Casimir inequalities for the spin-5/2 Heisenberg J₁–J₃ chain

Each site n ∈ ℤ has a spin Sₙ of length 5/2 (ħ = 1), and

H = Σₙ [Sₙ·Sₙ₊₁ + Sₙ·Sₙ₊₃].

Bound the ground-state energy per site, e, in exact rationals by adding angular momenta.

Bounds are rounded outwards (lower ones down, upper ones up), but a fraction's decimal after ≈ is rounded to the nearest. The gap and percentages come from the printed bounds, and the one after “at most” is rounded up.

Averaged over n, let x = ⟨Sₙ·Sₙ₊₁⟩ and y = ⟨Sₙ·Sₙ₊₃⟩, so that e = x + y. A block here is two groups of spins, with one coupling inside each and one between them. The pairs in a group of total length A add up to [A(A + 1) − Σs(s + 1)]/2, and groups of lengths A ≥ B have a scalar product in [−B(A + 1), AB]. A block's lowest level is a linear inequality on the means, and a linear program combines these.

Single bonds give x ≥ −35/4 and y ≥ −35/4, so e ≥ −35/4 − 35/4 = −35/2 = −17.5.

Blocks of three spins:
- S₁·(S₂ + S₄) ≥ −5/2×(5 + 1), so x + y ≥ −15 (the last optimum had −35/2).
Then e = (x + y) ≥ −15. An optimal point is x = −15/2, y = −15/2.

Blocks of four spins:
- S₂·(S₁ + S₃ + S₅) ≥ −5/2×(15/2 + 1), so 2x + y ≥ −85/4 (was −45/2).
- S₄·(S₁ + S₃ + S₇) ≥ −5/2×(15/2 + 1), so x + 2y ≥ −85/4 (was −45/2).
Then e = (1/3)(2x + y) + (1/3)(x + 2y) ≥ −85/12 − 85/12 = −85/6 ≈ −14.1667. An optimal point is x = −85/12, y = −85/12.

Blocks of five spins:
- S₄·(S₁ + S₃ + S₅ + S₇) ≥ −5/2×(10 + 1), so x + y ≥ −55/4 (was −85/6).
Then e = (x + y) ≥ −55/4 = −13.75. An optimal point is x = −15/2, y = −25/4. Such blocks of six gain nothing in x and y alone.

All two-group blocks of up to six among seven consecutive spins, with 6 unknowns, stay at −55/4.

From above, take products of blocks in which two groups at full length are coupled to their least total spin. The projection theorem gives the moments, and a bond between blocks has their product. Periods of 1, 2, 3, 4 and 6 sites were searched.
- Single spins, repeated every two sites: point S₁ up and S₂ down. Then x = −25/4 and y = −25/4, so e ≤ −25/2 = −12.5.
- Pairs: nothing lower was found.
- Up to four spins: nothing lower was found.

Numerically, weighted clusters of 5 spins certify e ≥ −14.290 (0.09 s), and a matrix-product state of bond dimension 32 certifies e ≤ −13.391 (2 s). The gap between the rational bounds −55/4 and −25/2 is 1.25, about 9.3% of |e| ≈ 13.391. By the numerical bounds, the rational lower bound's own error is at most 29% of that gap.

The matrix-product state has x = −6.757 and y = −6.634 (uncertified).

With coupling J on the y bonds, e = x + Jy. Other blocks then matter too:
- S₂·(S₁ + S₃) ≥ −5/2×(5 + 1), so x ≥ −15/2.
- S₄·(S₁ + S₇) ≥ −5/2×(5 + 1), so y ≥ −15/2.

J | optimal x, y | e ≥
0 to 1 | −15/2, −25/4 | −15/2 − (25/4)J
1 to 4 | −25/4, −15/2 | −25/4 − (15/2)J